An expectation value from energy bounds for a quadratic-plus-sextic potential on the line

(a) A particle on the line has H = −d²/dx² + V with V = x⁶/4 − x²/4 (ħ²/2m = 1). E₀ is its lowest energy. Enclose ⟨x²⟩₀, the average in the eigenstate of energy E₀.
(b) As in (a), with V = x⁶/4 − x².

Bounds are rounded outwards (lower ones down, upper ones up). Gaps and percentages come from the rounded numbers as printed.

(a) The ground state has no node, so work among even states. By symmetry all formulas are written for x > 0.

If H + λO ≥ e, then E₀ + λ⟨O⟩₀ ≥ e. With an upper bound on E₀, each sign of λ bounds ⟨O⟩₀ from one side. Here O = x². Take ψ = (1 + 2x²/3)φ with φ = e^(−x²), so that ψ′/φ = −4x³/3 − 2x/3. Averaging over the normalized φ², ⟨xⁿ⁺²⟩/⟨xⁿ⟩ = (n + 1)/4, so ⟨x²⟩ = 1/4, ⟨x⁴⟩ = 3/16, ⟨x⁶⟩ = 15/64, ⟨x⁸⟩ = 105/256 and ⟨x¹⁰⟩ = 945/1024. Then
  norm = ⟨4x⁴/9 + 4x²/3 + 1⟩ = 1/12 + 1/3 + 1 = 17/12
  kinetic = ⟨16x⁶/9 + 16x⁴/9 + 4x²/9⟩ = 5/12 + 1/3 + 1/9 = 31/36
  potential = ⟨x¹⁰/9 + x⁸/3 + 5x⁶/36 − x⁴/3 − x²/4⟩ = 105/1024 + 35/256 + 25/768 − 1/16 − 1/16 = 451/3072
and E₀ ≤ (31/36 + 451/3072)/(17/12) = 9289/13056 < 0.712. That decimal is used below.

For real W(x), integrating ‖ψ′ + Wψ‖² by parts gives H = A†A + U, with A = d/dx + W and U = V + W′ − W² (W(0) = 0 leaves no boundary term). As A†A ≥ 0, H ≥ inf U, and a number lies under U if the difference can be written with no negative term.

With λ = 1, V becomes x⁶/4 + 3x²/4. For W = 7x³/32 + 17x/16,
  W′ = 21x²/32 + 17/16 and W² = 49x⁶/1024 + 119x⁴/256 + 289x²/256
  U = 207x⁶/1024 − 119x⁴/256 + 71x²/256 + 17/16
  U − 17/16 = 207x⁶/1024 − 119x⁴/256 + 71x²/256 = (207/1024)x²(x² − 238/207)² + 67x²/6624 ≥ 0
so H + O ≥ 17/16 > 1.062. Hence ⟨O⟩₀ ≥ (17/16 − 0.712) = 701/2000 > 0.350.

With λ = −1, V becomes x⁶/4 − 5x²/4. For W = 9x³/20 + 11x/80,
  W′ = 27x²/20 + 11/80 and W² = 81x⁶/400 + 99x⁴/800 + 121x²/6400
  U = 19x⁶/400 − 99x⁴/800 + 519x²/6400 + 11/80
  U − 11/80 = 19x⁶/400 − 99x⁴/800 + 519x²/6400 = (19/400)x²(x² − 99/76)² + 3x²/6080 ≥ 0
so H − O ≥ 11/80 > 0.137. Hence ⟨O⟩₀ ≤ (11/80 − 0.712)/(−1) = 1149/2000 < 0.575.

So 0.350 ≤ ⟨x²⟩₀ ≤ 0.575, a gap of 39% of the observable's standard deviation (0.572). Numerically (uncertified) ⟨x²⟩₀ ≈ 0.4634. On the same scale the lower bound misses it by 20%, and the upper by 20%.

(b) Take ψ = (1 + 4x²/3)φ with φ = e^(−x²), so that ψ′/φ = 2x/3 − 8x³/3. Averaging over the normalized φ², ⟨xⁿ⁺²⟩/⟨xⁿ⟩ = (n + 1)/4, so ⟨x²⟩ = 1/4, ⟨x⁴⟩ = 3/16, ⟨x⁶⟩ = 15/64, ⟨x⁸⟩ = 105/256 and ⟨x¹⁰⟩ = 945/1024. Then
  norm = ⟨16x⁴/9 + 8x²/3 + 1⟩ = 1/3 + 2/3 + 1 = 2
  kinetic = ⟨64x⁶/9 − 32x⁴/9 + 4x²/9⟩ = 5/3 − 2/3 + 1/9 = 10/9
  potential = ⟨4x¹⁰/9 + 2x⁸/3 − 55x⁶/36 − 8x⁴/3 − x²⟩ = 105/256 + 35/128 − 275/768 − 1/2 − 1/4 = −163/384
and E₀ ≤ (10/9 − 163/384)/2 = 791/2304 < 0.344. That decimal is used below.

With λ = 1, V becomes x⁶/4. For W = 3x³/10 + 19x/25,
  W′ = 9x²/10 + 19/25 and W² = 9x⁶/100 + 57x⁴/125 + 361x²/625
  U = 4x⁶/25 − 57x⁴/125 + 403x²/1250 + 19/25
  U − 3/4 = 4x⁶/25 − 57x⁴/125 + 403x²/1250 + 1/100 = (4/25)x²(x² − 29/20)² + (1/125)(x² − 7/8)² + 31/8000 ≥ 0
so H + O ≥ 3/4 = 0.75. Hence ⟨O⟩₀ ≥ (3/4 − 0.344) = 203/500 = 0.406.

With λ = −1/2, V becomes x⁶/4 − 3x²/2. For W = x³/2,
  W′ = 3x²/2 and W² = x⁶/4
  U = 0
so H − (1/2)O ≥ 0. Hence ⟨O⟩₀ ≤ (−0.344)/(−1/2) = 86/125 = 0.688.

So 0.406 ≤ ⟨x²⟩₀ ≤ 0.688, a gap of 42% of the observable's standard deviation (0.664). Numerically (uncertified) ⟨x²⟩₀ ≈ 0.5734. On the same scale the lower bound misses it by 25%, and the upper by 17%.